Casimir inequalities for a spin-(1, 2, ½) Heisenberg strip with three sites, one square and three pentagons per cell

Each cell n ∈ ℤ has spins aₙ, bₙ and cₙ of lengths 1, 2 and ½ (ħ = 1), and

H = Σₙ [4 (aₙ·bₙ + bₙ·aₙ₊₁) + aₙ·cₙ + cₙ·aₙ₊₂ + cₙ·cₙ₊₁].

Bound the ground-state energy per cell, e, in exact rationals by adding angular momenta.

Bounds and percentage ranges are rounded outwards (lower ends down, upper ends up), but a fraction's decimal after ≈ is rounded to the nearest. The gap and percentages come from the printed bounds.

Averaged over n, let x = ⟨aₙ·bₙ + bₙ·aₙ₊₁⟩/2, y = ⟨aₙ·cₙ + cₙ·aₙ₊₂⟩/2 and z = ⟨cₙ·cₙ₊₁⟩, so that e = 8x + 2y + z. A block here is two groups of spins, with one coupling inside each and one between them. The pairs in a group of total length A add up to [A(A + 1) − Σs(s + 1)]/2, and groups of lengths A ≥ B have a scalar product in [−B(A + 1), AB]. A block's lowest level, averaged over its images under the lattice's symmetries, is a linear inequality on the means, and a linear program combines these.

Single bonds give x ≥ −3, y ≥ −1 and z ≥ −3/4, so e ≥ −24 − 2 − 3/4 = −107/4 = −26.75.

Blocks of three spins:
- a₂·(b₁ + b₂) ≥ −1×(4 + 1), so x ≥ −5/2 (the last optimum had −3).
- c₁·(a₁ + a₃) ≥ −½×(2 + 1), so y ≥ −3/4 (was −1).
- c₂·(c₁ + a₂) ≥ −½×(3/2 + 1), so y + z ≥ −5/4 (was −7/4).
Then e = 8x + y + (y + z) ≥ −20 − 3/4 − 5/4 = −22. An optimal point is x = −5/2, y = −3/4, z = −1/2.

Blocks of four spins:
- a₂·(b₁ + b₂ + c₂) ≥ −1×(9/2 + 1), so 2x + y ≥ −11/2 (was −23/4).
- c₂·(c₁ + a₂ + c₃) ≥ −½×(2 + 1), so y + 2z ≥ −3/2 (was −7/4).
Then e = 5x + (3/2)(2x + y) + (1/2)(y + 2z) ≥ −25/2 − 33/4 − 3/4 = −43/2 = −21.5. An optimal point is x = −5/2, y = −1/2, z = −1/2. Such blocks of five or six gain nothing in x, y and z alone.

Bring in the uncoupled p = ⟨bₙ·cₙ + cₙ·bₙ₊₁⟩/2, q = ⟨bₙ·bₙ₊₁⟩ and r = ⟨bₙ·cₙ₊₁ + cₙ·bₙ₊₂⟩/2, which must cancel in the end:
- With b₁ + b₂ + c₂ of length ½, 3/2, 5/2, 7/2 or 9/2, 9 a₂·(b₁ + b₂ + c₂) + 2 (b₁·b₂ + b₁·c₂ + b₂·c₂) is at least −21, −63/2, −71/2, −75/2 or −75/2, so 18x + 9y + 2p + 2q + 2r ≥ −75/2.
- c₂·(c₁ + c₃) ≥ −½×(1 + 1), so z ≥ −1/2.
- With c₁ + c₂ of length 0 or 1, −b₁·(c₁ + c₂) + 2 c₁·c₂ is at least 0 − 3/2 = −3/2 or −2 + 1/2 = −3/2, so 2z − p − r ≥ −3/2.
- b₁·b₂ ≤ 2×2, so q ≤ 4.
Then e = 4x + (2/9)(18x + 9y + 2p + 2q + 2r) + (1/9)z + (4/9)(2z − p − r) − (4/9)q ≥ −10 − 25/3 − 1/18 − 2/3 − 16/9 = −125/6 ≈ −20.8333. An optimal point is x = −5/2, y = −1/6, z = −1/2, p = 1/4, q = 4, r = 1/4.

All two-group blocks of up to six among nine consecutive spins (ordered a₁, b₁, c₁, a₂, …), with 16 unknowns, give e ≥ −20.8302 from 8 inequalities, a separate certificate that is not printed. The uncoupled p, q and r were picked with hindsight, by trying subsets of the means in this program's certificate.

From above, take products of blocks in which two groups at full length are coupled to their least total spin. The projection theorem gives the moments, and a bond between blocks has their product. Periods of 1, 2 and 3 cells were searched.
- Single spins, repeated every cell: point a₁ up and b₁, c₁ down. Then x = −2, y = −1/2 and z = 1/4, so e ≤ −67/4 = −16.75.
- Pairs: nothing lower was found.
- Up to five spins, repeated every two cells: couple b₁ + b₂ + c₂ (spin 9/2) with a₂ to total spin 7/2, pointing down, so that, for example, ⟨b₁·a₂⟩ = −22/9, ⟨a₂·c₂⟩ = −11/18, ⟨bᶻ₁⟩ = −154/81, ⟨cᶻ₂⟩ = −77/162 and ⟨aᶻ₂⟩ = 7/9; point a₁ up and c₁ down. Then x = (−2×154/81 − 2×22/9)/4 = −176/81, y = (−2×1/2 − 11/18 − 539/1458)/4 = −361/729 and z = 77/324, so e ≤ −52883/2916 ≈ −18.1355.

Numerically, weighted clusters of 8 spins certify e ≥ −20.551 (0.2 s for the best cluster tried), and a matrix-product state of bond dimension 32 certifies e ≤ −20.227 (3 s). The gap between the rational bounds −20.8302 (from all two-group blocks) and −52883/2916 is 2.69, about 13% of |e| ≈ 20.227. By the numerical bounds, the rational lower bound's own error is 10 to 23% of that gap.

The matrix-product state has x = −2.4398, y = −0.2545, z = −0.2001, p = 0.4789, q = 3.6853 and r = 0.4807 (uncertified). Its excess over −125/6, which includes its own error, is the sum of each inequality's slack times its multiplier:

inequality | slack | multiplier | product
x ≥ −5/2 | 0.0602 | 4 | 0.2408
18x + 9y + 2p + 2q + 2r ≥ −75/2 | 0.5829 | 2/9 | 0.1295
z ≥ −1/2 | 0.2999 | 1/9 | 0.0333
2z − p − r ≥ −3/2 | 0.1402 | 4/9 | 0.0623
q ≤ 4 | 0.3147 | 4/9 | 0.1399

These products, from the rounded means, add up to 0.6058.

With coupling J on the y and z bonds, e = 8x + 2Jy + Jz. Keep to coupled pairs. Other blocks then matter too:
- a₃·(c₁ + b₂ + b₃ + c₃) ≥ −1×(5 + 1), so x + y ≥ −3.
- c₂·(c₁ + a₂ + c₃ + a₄) ≥ −½×(3 + 1), so y + z ≥ −1.

J | optimal x, y, z | e ≥
0 to 8 | −5/2, −1/2, −1/2 | −20 − (3/2)J
8 to 16 | −9/4, −3/4, −1/4 | −18 − (7/4)J